Weighted cluster bounds for the attractive Hubbard model on a chain with triangles, four-rings and four sites per cell at n = 1

Spin-½ electrons move on an infinite one-dimensional lattice with sites A, B, C and D in each cell. Each cell's bonds, with the far end's cell offset in brackets, are of four types:
  α: A–B, A–D(1)
  β: B–C, C–D(1)
  γ: B–D
  δ: C–D, C–B(1)
Coordination numbers are 2 for A, and 4 for B, C and D.

  H = −Σ_bonds t T_ij + Σ_sites U d_i,

with T_ij = Σ_σ (c†_iσ c_jσ + h.c.), n_i = n_i↑ + n_i↓ and d_i = n_i↑ n_i↓. Here t = 1 and U = −2. There is n = 1 electron per site, and e is the ground-state energy per site. How well do clusters of 2 to 8 sites, and stars, bound e from below?

Bounds are rounded outwards (lower ones down, upper ones up), and levels are rounded down unless marked “about”. Unless stated otherwise, gaps and percentages come from the printed numbers.

Single bonds. Sharing each site's terms equally among its bonds writes H − μ Σ n_i, with μ = −1, as a sum of two-site operators h.
  α, 2 per cell (1 = A, 2 = B): h = −T_12 − d_1 − 0.5 d_2 + 0.5 n_1 + 0.25 n_2. With N = 0 to 4 electrons the lowest levels are 0, 0.375 − 0.125√65 ≥ −0.6328, 0.375 − 0.125√265 ≥ −1.6599, 0.375 − 0.125√65 ≥ −0.6328 and 0.
  β, 2 per cell (1 = B, 2 = C): h = −T_12 − 0.5(d_1 + d_2) + 0.25(n_1 + n_2). The levels are 0, −0.75, 0.25 − 0.25√65 ≥ −1.7656, −0.75 and 0.
  γ, 1 per cell (1 = B, 2 = D): the same h as β.
  δ, 2 per cell (1 = C, 2 = D): the same h as β.
A cell has ⟨Σ n_i⟩ = 4, so e ≥ [2 × (−1.6599) + 2 × (−1.7656) − 1.7656 + 2 × (−1.7656) − 1 × 4]/4 ≥ −4.0370.

Stars. Give each site its own terms, with μ = −1, and half of each of its bonds. Its neighbours then enter through a single orbital 2, with hopping ½√(Σt²).
  A: Σt² = 2 × 1², so h = −√0.5 T_12 − 2 d_1 + n_1, with lowest levels 0, 0.5 − 0.5√3 ≥ −0.3661, −1, 0.5 − 0.5√3 ≥ −0.3661 and 0 for N = 0 to 4.
  B and D: Σt² = 4 × 1², so h = −T_12 − 2 d_1 + n_1, with lowest levels 0, 0.5 − 0.5√5 ≥ −0.6181, 0.5 − 0.5√17 ≥ −1.5616, 0.5 − 0.5√5 ≥ −0.6181 and 0 for N = 0 to 4.
  C: Σt² = 4 × 1², so h = −T_12 − 2 d_1 + n_1, with lowest levels 0, 0.5 − 0.5√5 ≥ −0.6181, 0.5 − 0.5√17 ≥ −1.5616, 0.5 − 0.5√5 ≥ −0.6181 and 0 for N = 0 to 4.
So e ≥ [−1.0000 + 2 × (−1.5616) − 1.5616 − 1 × 4]/4 = −2.4212.

Upper bounds come from trial states. Uncorrelated sites, filled at random so as to minimize just the on-site terms, have energy −1. A Hartree–Fock state with no appreciable local spins and about equal densities on equivalent sites gives e ≤ −2.1168. Matrix-product states of bond dimension 16, 40 and 100 give e ≤ −2.1317, −2.1500 and −2.1527. A gap is the distance from a lower bound to −2.1527, relative to the energy −1 + 2.1527 = 1.1527 gained over the uncorrelated sites.

Anderson's clusters. Averaging a ground state over the lattice's symmetries keeps its energy and gives equivalent terms equal means. The equivalent sites are B ~ D. So if a cluster operator h has the same total coefficient, for each type of term, as one cell of H − μ Σ n_i, then 4e − 4μ = ⟨h⟩, which is at least the lowest level λ of h over all sectors of particle number and Sᶻ. Each bound has its own best μ, and a cluster's means refer to a mixture of the lowest states of h with the right density. Several clusters (I, II, …) may share h, and then their λ add. In equal sharing, each of them counts once for every symmetric copy that it has per cell. The table gives the lower bound on e when each total is shared equally, and when the shares are optimized. Sites are named by position, so B1 is site B of cell 1.
row | sites | shape | bonds | largest sector | equal weights | optimized | gap | seconds
(a) | B0 C0 D0; A0 B0 C0 | triangle; path | 1β 1γ 1δ; 1α 1β | 9 | −3.0929 | −2.8688 | 62% | 0.1
(b) | B0 C0 D0; A0 B0 D1 | triangle; path | 1β 1γ 1δ; 2α | 9 | −2.8912 | −2.7976 | 56% | <0.1
(c) | A0 B0 C0 D0 | triangle, one dangling site | 1α 1β 1γ 1δ | 36 | −2.8637 | −2.8627 | 62% | <0.1
(d) | A0 B0 C0 D0 D1 | triangle, 4-ring | 2α 2β 1γ 1δ | 100 | −2.5541 | −2.5190 | 32% | 0.2
(e) | A0 C0 B1 C1 D1 | two triangles, one dangling site | 1α 2β 1γ 2δ | 100 | −2.5112 | −2.3854 | 20% | 0.2
(f) | A0 B0 C0 D0 B1 D1 | two triangles, 4-ring | 2α 2β 2γ 2δ | 400 | −2.4063 | −2.4057 | 22% | 0.3
(g) | A0 C0 A1 B1 C1 D1 | two triangles, two dangling sites | 2α 2β 1γ 2δ | 400 | −2.3328 | −2.3328 | 16% | 0.2
(h) | A0 B0 C0 D0 B1 C1 D1 | three triangles, 4-ring | 2α 3β 2γ 3δ | 1225 | −2.3485 | −2.2780 | 11% | 2
(i) | C0 A1 B1 C1 D1 B2 C2 D2 | four triangles, 4-ring | 2α 4β 2γ 4δ | 4900 | −2.3204 | −2.2264 | 6.4% | 8
With equal weights (h) loses to some smaller cluster. Optimized, (h) with 7 sites beats every equal-weight row. At equal size, optimized (g) beats (f) despite having fewer bonds.

Number the sites as listed, from 1. Row (a) has bonds β 12, γ 13, δ 23 in I and α 12, β 23 in II. Its optimized weights, at μ = 0.2, round to
  h on I = −1.22 T_12 − T_13 − 2 T_23 + 0.11 d_1 − 1.78 d_3 − 2.11 d_2 − 0.77 n_1 − 0.34 n_3 − 0.39 n_2.
  h on II = −2 T_12 − 0.78 T_23 − 2 d_1 − 2.33 d_2 + 0.11 d_3 − 0.2 n_1 + 0.71 n_2 + 0.19 n_3.
With 0, 1, 2, … electrons the lowest levels are about 0.00, −3.33, −7.302, −7.309, −7.316, −6.73, −6.78 on I; 0.00, −1.91, −4.965, −4.967, −4.973, −3.66, −2.82 on II. The proved minima give e ≥ [−7.3163 − 4.9726 + 0.2 × 4]/4 ≥ −2.8723. A separate certificate, not shown, has less rounded coefficients, and its own minima over all particle numbers give −2.8688.

Row (d) has bonds α 12 15, β 23 35, γ 24, δ 34. Its optimized weights, at μ = −1.23, round to
  h = −1.15 T_12 − 0.85 T_15 − 0.94 T_23 − 1.06 T_35 − T_24 − 2 T_34 − 2 d_1 − 1.15 d_2 − 3.2 d_4 + 0.35 d_5 − 2 d_3 + 1.23 n_1 + 0.47 n_2 + 1.91 n_4 + 0.08 n_5 + 1.23 n_3.
The levels are about 0.00, −1.97, −4.46, −4.60, −5.149, −5.158, −5.163, −3.48, −2.30, 0.02, 1.84. The proved minimum gives e ≥ [−5.1634 − 1.23 × 4]/4 ≥ −2.5209. A separate certificate with less rounded coefficients gives −2.5190.

Row (e) has bonds α 15, β 25 34, γ 35, δ 23 45. Its optimized weights, at μ = −0.95, round to
  h = −2 T_15 − 1.72 T_25 − 0.28 T_34 − T_35 − 0.28 T_23 − 1.72 T_45 − 2 d_1 + 0.3 d_3 − 4.3 d_5 − d_2 − d_4 + 0.95 n_1 − 0.37 n_3 + 2.27 n_5 + 0.48 n_2 + 0.47 n_4.
The levels are about 0.00, −2.22, −5.33, −5.48, −5.743, −5.59, −5.740, −5.66, −5.49, −2.32, −0.40. The proved minimum gives e ≥ [−5.7429 − 0.95 × 4]/4 ≥ −2.3858. A separate certificate with less rounded coefficients gives −2.3854.

Row (h) has bonds α 12 17, β 23 37 56, γ 24 57, δ 34 35 67. In its certificate, at μ = −0.64, h is the sum over rows of the coefficient times the average of the operators.
operators | equal share | mean at equal shares (uncertified) | optimized coefficient, rounded
T_ij on α bonds, total −2:
  T_12 | 1/2 | 1.14 | −0.59
  T_17 | 1/2 | 1.07 | −1.41
T_ij on β bonds, total −2:
  T_23 | 1/3 | 0.74 | −0.31
  T_37 | 1/3 | 0.42 | −1.26
  T_56 | 1/3 | 1.08 | −0.43
T_ij on γ bonds, total −1:
  T_24 | 1/2 | 1.06 | −0.11
  T_57 | 1/2 | 0.97 | −0.89
T_ij on δ bonds, total −2:
  T_34 | 1/3 | 1.25 | −0.27
  T_35 | 1/3 | 0.96 | −0.5
  T_67 | 1/3 | 0.94 | −1.23
d_i on B and D, total −4:
  d_2 | 1/4 | 0.19 | −0.36
  d_4 | 1/4 | 0.27 | 0.15
  d_5 | 1/4 | 0.18 | −0.51
  d_7 | 1/4 | 0.17 | −3.28
d_i on C, total −2:
  d_3 | 1/2 | 0.29 | −1.45
  d_6 | 1/2 | 0.31 | −0.55
n_i on B and D, total 1.28:
  n_2 | 1/4 | 0.76 | −0.06
  n_4 | 1/4 | 0.90 | −0.12
  n_5 | 1/4 | 0.74 | −0.15
  n_7 | 1/4 | 0.74 | 1.61
n_i on C, total 0.64:
  n_3 | 1/2 | 0.99 | 0.6
  n_6 | 1/2 | 0.93 | 0.04
The terms that leave no choice add −2 d_1 + 0.64 n_1.
The levels are about 0.00, −1.95, −4.48, −5.02, −5.87, −6.17, −6.553, −6.548, −6.548, −6.513, −6.48, −6.26, −6.10, −4.00, −2.88. The proved minimum gives e ≥ [−6.5535 − 0.64 × 4]/4 ≥ −2.2784. A separate certificate with less rounded coefficients gives −2.2780. Equal weights let ⟨T_56⟩ exceed ⟨T_37⟩ by 0.66, and the optimum brings both to about 0.70.

Reweighting (h) gains 0.0705, or 36% of its gap at equal weights. By the unrounded bounds of separate runs, reweighting only T_ij gives 52% of that gain, only d_i gives 4% and only n_i gives 3%. Reweighting all but T_ij gives 12%, all but d_i gives 66% and all but n_i gives 68%.

The gap 0.1253 of (h) splits among the terms of H by the difference of their uncertified means:
term | coefficient per site | mean in the bound | in the best trial state | part of the gap
T_ij on α bonds | −0.5 | 1.0387 | 0.9243 | 0.0572
T_ij on β bonds | −0.5 | 0.6975 | 0.6685 | 0.0145
T_ij on γ bonds | −0.25 | 0.9128 | 1.0026 | −0.0225
T_ij on δ bonds | −0.5 | 1.0878 | 0.9306 | 0.0786
d_i on A | −0.5 | 0.5811 | 0.6743 | −0.0466
d_i on B and D | −1 | 0.1927 | 0.2146 | −0.0219
d_i on C | −0.5 | 0.3089 | 0.1773 | 0.0658
These approximate parts add up to 0.1251.

Result: −2.2264 ≤ e ≤ −2.1527, a gap of 6.4%. The lower bound comes from row (i), by a separate certificate that is not shown. The best mean-field energy found, −2.1168, is too high by 0.0359 to 0.1096.